Grand potential of free fermions on the square-centred square–octagon lattice at T = 1

The infinite square-centred square–octagon lattice has sites A to E in each cell (r₁,r₂). The bonds are A–B, A–C, A–D, A–E(0,−1), B–C, B–D(−1,0), B–E, C–D, C–E, D–E and their translates, where a bare letter means cell 0. Spinless fermions hop with the one-particle matrix h, whose elements are −1 on every bond, with site energies 1 measured from the chemical potential. With Boltzmann's constant 1, bound W = 1/2 − T ln 2 − Ω, where Ω is the grand potential per site.

Bounds are rounded outwards (lower ones down, upper ones up), and the gaps between them come from the printed numbers.

Over h's eigenvalues ε, Ω = ⟨ε⟩/2 − T⟨ln 2cosh(ε/2T)⟩. So W is the mean of g(x) = ln cosh((1/2)√x) over the spectrum of x = h². As a sum of T ln(1 + x/ν²) over Matsubara frequencies ν, g has derivatives of alternating sign. The largest absolute row sum of h is 5, so x ≤ 25.

Summing the squares in a row of hᵏ gives the diagonal of h²ᵏ.
At A, B, D and E, h²: 5×1² = 5; h⁴: 5² + 3² + 2² + 7×1² = 45; h⁶: 3×10² + 9² + 6² + 5² + 2×3² + 4×2² + 9×1² = 485; h⁸: 45² + 34² + 24² + 2×20² + 4×15² + 10² + 2×8² + 8×3² + 6×2² + 8×1² = 5789.
At C, h²: 5×1² = 5; h⁴: 5² + 4×1² = 29; h⁶: 4×6² + 5² + 16×1² = 185; h⁸: 29² + 4×10² + 4×3² + 16×1² = 1293.

For k = 0, 1, …, the moments mₖ = ⟨xᵏ⟩ begin 1, 5, 209/5, 425, 24449/5, 60833, 3977237/5, 53755489/5. The means of (25 − x)xᵏ begin 20, 416/5, 620, 28676/5, 61412, 3626888/5.

A Gauss, Radau or Lobatto rule replaces the spectrum by a few weighted nodes with the same moments up to order K, fixing none, one or both ends of x's range as nodes. The others are the roots of a polynomial that is orthogonal under the weight which vanishes at those ends. The rule integrates a Hermite interpolant of g, whose remainder has one sign, so rules with a node at 0 give lower bounds and the others upper bounds.
K = 1: Lobatto gives (4/5) g(0) + (1/5) g(25), so W ≥ 0.362.
   Gauss gives g(5), so W ≤ 0.527.
K = 2: Radau gives (84/209) g(0) + (125/209) g(209/25), so W ≥ 0.482.
   Radau gives (500/521) g(104/25) + (21/521) g(25) ≈ 0.431 + 0.073, so W ≤ 0.504.
K = 3: Lobatto gives 0.3534 g(0) + 0.636247 g(775/104) + 0.01035 g(25) ≈ 0 + 0.46761 + 0.01877, so W ≥ 0.4863.
   Gauss, from the roots of 35x² − 450x + 787, gives 0.6646 g(2.088) + 0.33544 g(10.769) ≈ 0.1602 + 0.3303, so W ≤ 0.4905.
K = 4: Radau, from the roots of 787x² − 13925x + 49518, gives 0.2583 g(0) + 0.57020 g(4.9293) + 0.171515 g(12.7645) ≈ 0 + 0.29653 + 0.19225, so W ≥ 0.48878.
   Radau, from the roots of 2853x² − 32875x + 48317, gives 0.600395 g(1.72922) + 0.396438 g(9.79374) + 0.00316710 g(25) ≈ 0.121380 + 0.362507 + 0.005744, so W ≤ 0.48964.
K = 5: Lobatto, from the roots of 48317x² − 809195x + 2699438, gives 0.246278 g(0) + 0.551685 g(4.59871) + 0.201382 g(12.1489) + 0.000655412 g(25) ≈ 0 + 0.27024 + 0.21745 + 0.00119, so W ≥ 0.48888.
   Gauss, from the roots of 5329x³ − 109675x² + 533106x − 345940, gives 0.39258 g(0.76477) + 0.48459 g(6.2632) + 0.12283 g(13.553) ≈ 0.03639 + 0.30862 + 0.14401, so W ≤ 0.48902.
K = 6: Radau, from the roots of 345940x³ − 8771123x² + 63826985x − 126363622, gives 0.2124 g(0) + 0.388715 g(3.23296) + 0.308797 g(8.00215) + 0.0901077 g(14.1194) ≈ 0 + 0.139599 + 0.240448 + 0.108914, so W ≥ 0.488961.
   Radau, from the roots of 6925115x³ − 136537688x² + 623795735x − 348167907, gives 0.366958 g(0.646676) + 0.4922495 g(5.906143) + 0.1406163 g(13.16349) + 0.0001760 g(25) ≈ 0.0288965 + 0.2984681 + 0.1613076 + 0.0003192, so W ≤ 0.488992.

Gaps are relative to the last row's midpoint, W ≈ 0.489.
K | W ≥ | W ≤ | gap/W
6 | 0.488961 | 0.488992 | 0.0063%
7 | 0.4889659 | 0.4889724 | 0.0013%
8 | 0.4889699 | 0.4889713 | 0.00029%
9 | 0.48897008 | 0.48897035 | 5.5×10⁻⁵%
These rules and 20 exact moments took 0.2 s. The high-temperature series begins 5/8 − 209/960 + 85/576 − 415633/3225600 ≈ 0.4260. Over a range of T, K = 8 gives:
T | W ≥ | W ≤
4 | 0.152985 | 0.152986
2 | 0.289090 | 0.289091
1 | 0.488969 | 0.488972
1/2 | 0.68887 | 0.68917
1/4 | 0.8221 | 0.8266

Now reverse the hopping's sign on the A–C bonds.
At A, h²: 5×1² = 5; h⁴: 5² + 4² + 2×3² + 2² + 6×1² = 69; h⁶: 17² + 3×14² + 10² + 2×4² + 3² + 2×2² + 11×1² = 1037.
At B and D, h²: 5×1² = 5; h⁴: 5² + 2×3² + 2×2² + 6×1² = 57; h⁶: 14² + 13² + 12² + 10² + 9² + 8² + 2×4² + 3×3² + 2×2² + 8×1² = 829.
At C, h²: 5×1² = 5; h⁴: 5² + 4² + 2×2² + 4×1² = 53; h⁶: 14² + 13² + 2×12² + 5² + 2×3² + 2² + 13×1² = 713.
At E, h²: 5×1² = 5; h⁴: 5² + 2² + 8×1² = 37; h⁶: 10² + 9² + 2×8² + 5² + 2×4² + 3² + 3×2² + 10×1² = 397.
The moments become 1, 5, 273/5, 761, 58433/5, 187089, …, first differing at m₂. With the same K for both models, it takes K = 3 to prove that this raises Ω, by W ≤ 0.4697 against the old bound, W ≥ 0.4863.